Free energy of the lattice gas on the bilayer honeycomb lattice with two types of bond

The infinite bilayer honeycomb lattice has sites A, B, C and D in each cell (x,y). With a bare letter meaning cell 0, the bonds of type 1 are the translates of A–C, A–C(−1,0), A–C(0,−1), B–D, B–D(−1,0) and B–D(0,−1); those of type 2 are the translates of A–B and C–D. Each site holds n = 0 or 1 particles. The Boltzmann weight has a factor (5/3)^(nᵢnⱼ) for each bond of type 1, (1/10)^(nᵢnⱼ) for each bond of type 2 and 2^nᵢ for each site. Z sums these weights on a box of N sites with free boundaries. Bound p = lim (ln Z)/N, which is −βf per site.

Bounds are rounded outwards (lower ones down, upper ones up). Gaps and percentages come from the printed numbers.

Give the states 0, 1 independent probabilities (3/7, 4/7) on every site. By Gibbs–Bogoliubov, p is at least any state's entropy plus its mean log weight, here 0.6829 + (24/49) ln(5/3) + (8/49) ln(1/10) + (4/7) ln 2, so p ≥ 0.9532.

Order the sites by y, then x, then letter, and write the weight as a product of one factor W per site, which depends on that site and on a few earlier ones, its shield. Summing over the last site turns its W into a number R(shield), and so on backwards, so each site multiplies Z by between min R and max R. Moving a positive factor from some sites in one W to their translates in another leaves p unchanged, and can make R more even. Each site is numbered 0, and its shield 1, 2, … is the first k of its list, but always includes those before the semicolon, with which it interacts.
A: C(−1,0), C(0,−1); D(−1,0), D(0,−1), C(1,−1), D(1,−1), C(2,−1), D(2,−1), C(3,−1), C(−2,0)
B: A, D(−1,0), D(0,−1); D(1,−1), C(1,−1), D(2,−1), C(−1,0), C(2,−1), D(3,−1), D(−2,0)
C: A; B, C(1,−1), D(1,−1), C(−1,0), C(2,−1), D(−1,0), D(2,−1), C(3,−1), C(−2,0)
D: C, B; D(1,−1), C(1,−1), D(−1,0), D(2,−1), C(−1,0), C(2,−1), D(3,−1), D(−2,0)

With nothing moved, only the sites that interact with site 0 matter.
A: W = (5/3)^(n₀n₁ + n₀n₂) · 2^n₀, so R(00) = 1 + 2 = 3, R(01) = R(10) = 1 + 10/3 = 13/3, R(11) = 1 + 50/9 = 59/9.
B: W = (5/3)^(n₀n₂ + n₀n₃) · (1/10)^(n₀n₁) · 2^n₀, so R(000) = 1 + 2 = 3, R(001) = R(010) = 1 + 10/3 = 13/3, R(011) = 1 + 50/9 = 59/9, R(100) = 1 + 1/5 = 6/5, R(101) = R(110) = 1 + 1/3 = 4/3, R(111) = 1 + 5/9 = 14/9.
C: W = (5/3)^(n₀n₁) · 2^n₀, so R(0) = 1 + 2 = 3, R(1) = 1 + 10/3 = 13/3.
D: W = (5/3)^(n₀n₂) · (1/10)^(n₀n₁) · 2^n₀, so R(00) = 1 + 2 = 3, R(01) = 1 + 10/3 = 13/3, R(10) = 1 + 1/5 = 6/5, R(11) = 1 + 1/3 = 4/3.
Hence 3 × 6/5 × 3 × 6/5 ≤ e^(4p) ≤ 59/9 × 59/9 × 13/3 × 13/3, and 0.640 ≤ p ≤ 1.674.

At k = 1, move factors from 1 of A to 0 of C; 2 of A to 0 of C; 1 of B to 0 of A; 2 of B to 0 of D; 3 of B to 0 of D; 1 of C to 0 of A; 2 of D to 0 of B and 1 of D to 0 of C.
A: W = (5/3)^(n₀n₁ + n₀n₂) · 2^n₀ · (13/17)^(−n₀ + n₁ + n₂) · (4/15)^n₀, so R(00) = 1 + 0.697 = 1.697, R(01) = R(10) = 0.765 + 0.889 = 1.654, R(11) = 0.585 + 1.133 = 1.718.
B: W = (5/3)^(n₀n₂ + n₀n₃) · (1/10)^(n₀n₁) · 2^n₀ · (15/4)^n₁ · (3/4)^(−n₀ + n₂ + n₃), so R(000) = 1 + 8/3 = 11/3, R(001) = R(010) = 3/4 + 10/3 = 49/12, R(011) = 9/16 + 25/6 = 227/48, R(100) = 15/4 + 1 = 19/4, R(101) = R(110) = 45/16 + 5/4 = 65/16, R(111) = 135/64 + 25/16 = 235/64.
C: W = (5/3)^(n₀n₁) · 2^n₀ · (17/13)^(2n₀ − n₁) · (5/19)^n₀, so R(0) = 1 + 0.900 = 1.900, R(1) = 0.765 + 1.147 = 1.912.
D: W = (5/3)^(n₀n₂) · (1/10)^(n₀n₁) · 2^n₀ · (4/3)^(2n₀ − n₂) · (19/5)^n₁, so R(00) = 1 + 32/9 = 41/9, R(01) = 3/4 + 40/9 = 187/36, R(10) = 19/5 + 304/225 = 1159/225, R(11) = 57/20 + 76/45 = 817/180.
Hence, rounding outwards, 1.653 × 11/3 × 1.900 × 817/180 ≤ e^(4p) ≤ 1.718 × 19/4 × 1.912 × 187/36, and 0.989 ≤ p ≤ 1.099.

Next, arbitrary moved factors are optimized for each side separately, the lower one by a local search. The upper bound is then the Markov entropy decomposition, which replaces the entropy per site by that of a site given its shield. Gaps are relative to Δ = p − 0.9435, the gain over uniformly random states, which is 0.101 at the midpoint of the best bounds.
k | shield states | p ≥ | p ≤ | gap/Δ | time
1 | 18 | 1.001 | 1.091 | 89% | 0.3 s
2 | 20 | 1.013 | 1.078 | 64% | 0.3 s
3 | 32 | 1.025 | 1.060 | 35% | 0.3 s
4 | 64 | 1.0426 | 1.0459 | 3.3% | 0.4 s
6 | 256 | 1.04402 | 1.04452 | 0.50% | 0.4 s
8 | 1,024 | 1.044256 | 1.044287 | 0.031% | 3 s
10 | 4,096 | 1.044262 | 1.044280 | 0.018% | 45 s

The Bethe approximation, 1.0411, lies 3.1% of Δ below the best lower bound. At k = 6, the upper bound is 1.674 with nothing moved, 1.0901 with one-site factors, 1.04493 with pairs, 1.04453 with triples and 1.04452 with four-site factors, as with all factors.

The local distribution that attains the k = 10 upper bound has, uncertified, ⟨nᵢnⱼ⟩ = 0.335 on type 1, ⟨nᵢnⱼ⟩ = 0.165 on type 2 and ⟨nᵢ⟩ = 0.543, against 0.327, 0.327 and 0.571 in the product state. With the weight 2^(nᵢ) changed to w^(nᵢ), the bounds on p are these.
w | product state ≥ | k = 6 ≥ | k = 6 ≤
5/4 | 0.711 | 0.80420 | 0.80473
3/2 | 0.799 | 0.89356 | 0.89411
5/3 | 0.853 | 0.94732 | 0.94785
2 | 0.953 | 1.04402 | 1.04452
5/2 | 1.084 | 1.16888 | 1.16933
3 | 1.198 | 1.27643 | 1.27683
5 | 1.553 | 1.60638 | 1.60658